Exactly solvable pieces for the mixed-spin (3/2, 1/2) Heisenberg model on the two-sublattice hyperhoneycomb lattice, J = (1, 1)

Spins 3/2 (A sites) and 1/2 (B sites) sit on the infinite hyperhoneycomb lattice (the three-coordinated net (10,3)-b). Its 3D cell has four sites (A1, A2, B1, B2), and B1(0,1,0) is B1 shifted by (0,1,0) cells. Each cell's six bonds form two symmetry classes:
class 1, J₁ = 1: A1–B2, A2–B1 (making dimers)
class 2, J₂ = 1: A1–B1, A1–B1(0,1,0), A2–B2(0,0,−1), A2–B2(1,0,−1) (making chains)
H = Σ J Sᵢ·Sⱼ counts each bond once, with ħ = 1. Bound the ground-state energy per site, e.

Decimal bounds are rounded outwards (lower ones down, upper ones up). Gaps and percentages come from the printed numbers.

Let cₖ be the mean of ⟨S·S⟩ over class k. The classes have 1/2 and 1 bonds per site, so e = (1/2)c₁ + c₂. An operator inequality on a small piece, averaged over its symmetry copies, constrains c₁ and c₂ in any state. Minimizing e under such constraints gives a lower bound. A piece's sites are numbered as listed, and a sum of spins shares its letter with its quantum number.

Single bonds allow −5/4 ≤ c₁, c₂ ≤ 3/4 for spins 1/2 and 3/2, so e ≥ −15/8, with the optimum c = (−5/4, −5/4).

Stars.
(a) On the three-arm star {B1, A1, A2, A1(0,−1,0)}, K = S₂+S₃+S₄ and T = S₁+K give S₁·K = (1/2)T(T+1) − (1/2)K(K+1) − 3/8, with minimum −11/4 at (K, T) = (9/2, 4) (next −9/4 at (7/2, 3), then −7/4 at (5/2, 2)). Its bonds 1–3 (class 1) and 1–2, 1–4 (class 2) give c₁ + 2c₂ ≥ −11/4, which the last optimum's −15/4 violates.
By (a), e = (1/2)(c₁ + 2c₂) ≥ −11/8, now at c = (−5/4, −3/4).

Trial states give upper bounds.
Put B1 and B2 down and A1 and A2 up in every cell. Then 2 of 2 and 4 of 4 bonds are antiparallel, so c = (−3/4, −3/4) and e ≤ −9/8 = −1.125.
On each antiparallel bond, with i up and j down, now apply exp(−2iθ SˣᵢSʸⱼ), and write s = sin θ, u = cos θ. These gates commute, and a partner of spin S shortens a site's mean spin by u^(2S). Summing 2S over a site's partners gives m = 3 (A1, A2) and 9 (B1, B2). With g = uᵐ⁻¹, a gated bond's ⟨S·S⟩ is multiplied by gᵢgⱼ + s(gᵢ + gⱼ):
  c₁ = −(3/4)u¹⁰ − (3/4)su² − (3/4)su⁸
  c₂ = −(3/4)u¹⁰ − (3/4)su² − (3/4)su⁸
At s = 0.18, c ≈ (−0.8851, −0.8851) and e ≤ −1.3276.

Each row keeps the pieces above it, except in the last column. Gaps run from the exact fractions above to the −1.3276 of the gated state, relative to its magnitude.
pieces added | inequalities kept for these pieces (the strongest for each left side) | e ≥ | gap | e ≥ from these and single bonds
single bonds | 4 | −1.8750 | 41% | −1.8750
stars | 3 | −1.3750 | 3.6% | −1.3750
Of the inequalities kept in all rows together, two aren't printed above, as no bound in the table needs them.

So −1.3750 ≤ e ≤ −1.3276. With e ≤ −1.3276, the inequalities above force c₁ ≤ −0.155; c₂ ≤ −0.702.

Varying J₂ alone also uses:
  2c₂ ≥ −2, from equal weights on the two-arm star {B1, A1, A1(0,−1,0)}
The bound is then a broken line:
J₂ | optimal c | e ≥
0 to 1 | (−5/4, −3/4) | −5/8 − (3/4)J₂
1 to 2 | (−3/4, −1) | −3/8 − J₂